Proving Temple's hypothesis for ¹Σ⁺, ³Σ⁺ and ³Π in BH₂⁵⁺ (line with spacings R and 3R/2, R = 1 bohr)

Two electrons move in the continuum around fixed nuclei: H(1), H(2) and B lie on a line in that order, with spacings R and 3R/2, where R = 1. In atomic units Ĥ = h₁ + h₂ + 1/r₁₂, with h = −∇²/2 − 1/r_H(1) − 1/r_H(2) − 5/r_B. Energies omit the nuclear repulsion, 1/1 + 5/1.5 + 5/2.5 ≈ 6.333. The point group is C∞v, of whose rotations about the z axis only multiples of 45° are used to sort the states. In each of the sectors ¹Σ⁺ (totally symmetric), ³Σ⁺ and ³Π (transforming like x), the levels are E₀ ≤ E₁ ≤ …, with each multiplet counted once. How much repulsion must a bound on E₁ keep for Temple's inequality to bound E₀?

Bounds are rounded outwards (lower ones and ρ down, upper ones up). Gaps and widths come from the printed numbers, and the gaps are rounded up.

For a normalized ψ of K symmetrized correlated Gaussians, λ = ⟨Ĥ⟩ is an upper bound and r = (Ĥ − λ)ψ is the residual. If λ < ρ ≤ E₁, then (Ĥ − E₀)(Ĥ − ρ) ≥ 0, which gives Temple's E₀ ≥ λ − ‖r‖²/(ρ − λ). Even with half its kinetic energy, h is certified to stay above −29. So with T the electrons' kinetic energy and any s > 0, Ĥ + c ≥ (T + s)/2 for c = 58 + s/2. Dividing the product by Ĥ + c discounts the residual's short wavelengths, and gives the weighted bound E₀ ≥ λ − μ(ρ + c)/(ρ − λ) for a certified μ ≥ 2⟨r|(T + s)⁻¹|r⟩. Both norms are rounded up far enough to cover the rounding of λ.

The states of h below −1.83 are counted by the eigenvalues above 1 of its Birman–Schwinger kernel. Expanding that in 1518 Sturmians, with a bound on the rest, shows that eigenvalue number 16 is at most 0.952, so there are only 15: 7×σ + 3×π + δ. Gaussian orbitals |i⟩ approximate those, and 7×σ + 3×π + δ more, marked °, allow for correlation. Bounds on their residuals prove h ≥ Σ eᵢ|i⟩⟨i| − 1.83(1 − P), where P projects on all 30. These are the main ones used below, with their radius about the centre of charge, their mean inverse distance from each kind of centre (which shows where they sit) and their e:

orbital | √⟨r²⟩ | ⟨1/r_H(1)⟩ | ⟨1/r_H(2)⟩ | ⟨1/r_B⟩ | e
1σ | 0.664 | 0.40 | 0.67 | 5.00 | −13.571
2σ | 1.01 | 0.66 | 1.31 | 1.09 | −4.789
1π | 1.17 | 0.40 | 0.64 | 1.27 | −4.135
3σ | 1.52 | 0.33 | 0.48 | 1.29 | −3.917
4σ | 1.7 | 1.16 | 1.12 | 0.77 | −3.327
2π | 1.8 | 0.56 | 0.72 | 0.63 | −2.512
5σ | 2.2 | 0.50 | 0.71 | 0.57 | −2.342
3π | 2.5 | 0.30 | 0.40 | 0.60 | −2.053
6σ | 2.9 | 0.27 | 0.34 | 0.60 | −1.934
7σ | 2.4 | 0.81 | 0.66 | 0.60 | −1.928
4π° | 1.8 | 0.39 | 0.54 | 1.15 | −1.174
10σ° | 2.2 | 0.93 | 0.75 | 0.82 | −0.638
5π° | 1.7 | 0.40 | 0.66 | 1.23 | −0.526
11σ° | 2.1 | 0.86 | 0.82 | 0.98 | −0.486
6π° | 0.85 | 0.40 | 0.67 | 3.47 | 5.235
13σ° | 0.87 | 0.45 | 0.74 | 3.63 | 6.240

Without repulsion a configuration has its bare energy, the sum of its e. A state with an electron outside P is only known to lie above −13.571 − 1.83 = −15.401, a ceiling on every bound from these orbitals. Bazley's projection restores part of the repulsion: by Cauchy–Schwarz, 1/r₁₂ is at least the operator that is (Q r₁₂ Q)⁻¹ on a set Q of configurations and 0 elsewhere, so that replacement lowers every level. A bound is set either by an eigenvalue of the matrix inside Q or by something left outside. Q starts from the lowest two configurations. Each later step adds the lowest one outside if that holds the bound down, and otherwise the one that gains most at that step. The first few give a certificate: with their bare energies D on a diagonal and a rounded matrix M ≥ Q r₁₂ Q, completing squares in D + M⁻¹ − x leaves as many negative ones as there are eigenvalues below x. That is done with the exact M⁻¹ and shown rounded, without terms under 0.0005, and rounding M and x can leave it a little below the table's row for the same configurations. The conclusions use each table's last row, and not these short certificates. Each table also shows how far below λ the two bounds on E₀ fall with that ρ, rounded up.

¹Σ⁺ has 14·15/2 (σ⊗σ) + 6·7/2 (π⊗π) + 2·3/2 (δ⊗δ) = 129 configurations. With K = 128 (16 s), λ = −24.1682700, ‖r‖² = 2.95, s = 20, c = 68 and μ = 1.43×10⁻⁶.

added to Q | its bare energy | ρ set by | ρ | ρ − λ | Temple gap | weighted gap
nothing |  | 1σ 2σ | −18.360 | 5.8082700 | 0.508 | 0.0000123
(1σ)² | −13.571 − 13.571 = −27.142 | 1σ 2σ | −18.360 | 5.8082700 | 0.508 | 0.0000123
1σ 2σ | −13.571 − 4.789 = −18.360 | Q's matrix | −17.543 | 6.6252700 | 0.446 | 0.0000109
1σ 4σ | −13.571 − 3.327 = −16.898 | Q's matrix | −17.508 | 6.6602700 | 0.443 | 0.0000109
1σ 7σ | −13.571 − 1.928 = −15.499 | Q's matrix | −17.498 | 6.6702700 | 0.443 | 0.0000109
1σ 10σ° | −13.571 − 0.638 = −14.209 | Q's matrix | −17.489 | 6.6792700 | 0.442 | 0.0000109
1σ 13σ° | −13.571 + 6.240 = −7.331 | 1σ 3σ | −17.488 | 6.6802700 | 0.442 | 0.0000109
all 129 |  | Q's matrix | −17.421 | 6.7472700 | 0.438 | 0.0000108

Dropping the repulsion already gives ρ > λ. For the first three, with x = −17.51:

rows of M | rows of M⁻¹, to four decimals | diagonal of D + M⁻¹ − x
0.439  −0.074  −0.045 | 2.3156  0.1682  0.0910 | −7.3164
−0.074  1.241  −0.411 | 0.1682  0.8800  0.1938 | 0.0300
−0.045  −0.411  1.905 | 0.0910  0.1938  0.5689 | 1.1809

The quadratic form is about −7.316(v₁ − 0.023v₂ − 0.012v₃)² + 1.182(v₃ + 0.166v₂)² + 0.0014v₂². Outside Q nothing is below 1σ 3σ at −17.488, so E₁ ≥ −17.51, against the table's −17.508.

³Σ⁺ has 14·13/2 (σ⊗σ) + 6·5/2 (π⊗π) + 2·1/2 (δ⊗δ) = 107 configurations. With K = 256 (52 s), λ = −17.481827, ‖r‖² = 2.45, s = 20, c = 68 and μ = 6.17×10⁻⁶.

added to Q | its bare energy | ρ set by | ρ | ρ − λ | Temple gap | weighted gap
nothing |  | 1σ 3σ | −17.488 | −0.006173 | no bound | no bound
1σ 2σ | −13.571 − 4.789 = −18.360 | 1σ 3σ | −17.488 | −0.006173 | no bound | no bound
1σ 3σ | −13.571 − 3.917 = −17.488 | 1σ 4σ | −16.898 | 0.583827 | 4.20 | 0.000541
1σ 4σ | −13.571 − 3.327 = −16.898 | Q's matrix | −16.617 | 0.864827 | 2.84 | 0.000367
1σ 6σ | −13.571 − 1.934 = −15.505 | Q's matrix | −16.593 | 0.888827 | 2.76 | 0.000357
1σ 11σ° | −13.571 − 0.486 = −14.057 | Q's matrix | −16.576 | 0.905827 | 2.71 | 0.000351
1σ 10σ° | −13.571 − 0.638 = −14.209 | Q's matrix | −16.568 | 0.913827 | 2.69 | 0.000348
all 107 |  | Q's matrix | −16.517 | 0.964827 | 2.54 | 0.000330

In this order it takes two configurations to lift ρ above λ. For the first three, with x = −16.617:

rows of M | rows of M⁻¹, to four decimals | diagonal of D + M⁻¹ − x
1.272  −0.073  −0.389 | 0.8419  0.0581  0.1715 | −0.9011
−0.073  1.152  −0.032 | 0.0581  0.8725  0.0263 | 0.0015
−0.389  −0.032  1.921 | 0.1715  0.0263  0.5557 | 0.2747

The quadratic form is about −0.901(v₁ − 0.064v₂ − 0.190v₃)² + 0.307(v₃ + 0.122v₂)² + 0.0007v₂². Outside Q nothing is below 1σ 5σ at −15.913, so E₁ ≥ −16.617.

³Π has 14·6 (σ⊗π) + 6·2 (π⊗δ) = 96 configurations. With K = 128 (25 s), λ = −16.63361, ‖r‖² = 4.69, s = 20, c = 68 and μ = 4.70×10⁻⁵. This ψ also reaches ³Φ, which Bazley's bound puts above −15.401.

added to Q | its bare energy | ρ set by | ρ | ρ − λ | Temple gap | weighted gap
nothing |  | 1σ 2π | −16.083 | 0.55061 | 8.52 | 0.00444
1σ 1π | −13.571 − 4.135 = −17.706 | 1σ 2π | −16.083 | 0.55061 | 8.52 | 0.00444
1σ 2π | −13.571 − 2.512 = −16.083 | 1σ 3π | −15.624 | 1.00961 | 4.65 | 0.00244
1σ 3π | −13.571 − 2.053 = −15.624 | Q's matrix | −15.558 | 1.07561 | 4.37 | 0.00230
1σ 4π° | −13.571 − 1.174 = −14.745 | Q's matrix | −15.528 | 1.10561 | 4.25 | 0.00224
1σ 6π° | −13.571 + 5.235 = −8.336 | Q's matrix | −15.523 | 1.11061 | 4.23 | 0.00223
1σ 5π° | −13.571 − 0.526 = −14.097 | Q's matrix | −15.520 | 1.11361 | 4.22 | 0.00222
all 96 |  | Q's matrix | −15.511 | 1.12261 | 4.18 | 0.00220

Dropping the repulsion already gives ρ > λ. For the first three, with x = −15.558:

rows of M | rows of M⁻¹, to four decimals | diagonal of D + M⁻¹ − x
1.061  −0.202  −0.266 | 0.9882  0.0923  0.1120 | −1.1598
−0.202  1.971  0.158 | 0.0923  0.5189  −0.0259 | −0.0061
−0.266  0.158  2.216 | 0.1120  −0.0259  0.4666 | 0.4006

The quadratic form is about −1.160(v₁ − 0.080v₂ − 0.097v₃)² + 0.411(v₃ − 0.041v₂)² + 0.0005v₂². Outside Q nothing is below the ceiling at −15.401, so E₁ ≥ −15.558.

Below, E₀ is enclosed by λ and the smallest gap. Separate Ritz calculations bound E₁ from above. The width of E₀'s enclosure is given relative to the ionization energy (the ion's ground energy, from a separate trial function, less this level's upper bound: −13.568 + 24.168 = 10.600 for ¹Σ⁺, −13.568 + 17.481 = 3.913 for ³Σ⁺, −13.568 + 16.633 = 3.065 for ³Π).

sector | leading configurations of E₀ → E₁ (uncertified) | E₀ | width | E₁ | E₁ − E₀
¹Σ⁺ | (1σ)² (98%) → 1σ 2σ (92%) | [−24.1682808, −24.1682700] | 0.00010% | [−17.421, −17.399] | [6.747, 6.770]
³Σ⁺ | 1σ 2σ (95%) → 1σ 3σ (94%) | [−17.482157, −17.481827] | 0.0084% | [−16.517, −16.504] | [0.964, 0.979]
³Π | 1σ 1π (96%) → 1σ 2π (97%) | [−16.63581, −16.63361] | 0.072% | [−15.511, −15.465] | [1.122, 1.171]

The second Ritz value of ψ's Gaussians, −17.247 in ¹Σ⁺ and −16.502 in ³Σ⁺, is above E₁ and would be a false ρ. The lowest triplet is ³Σ⁺, as the same methods give ³Π ≥ −16.63581 and at least −15.401 in every other sector.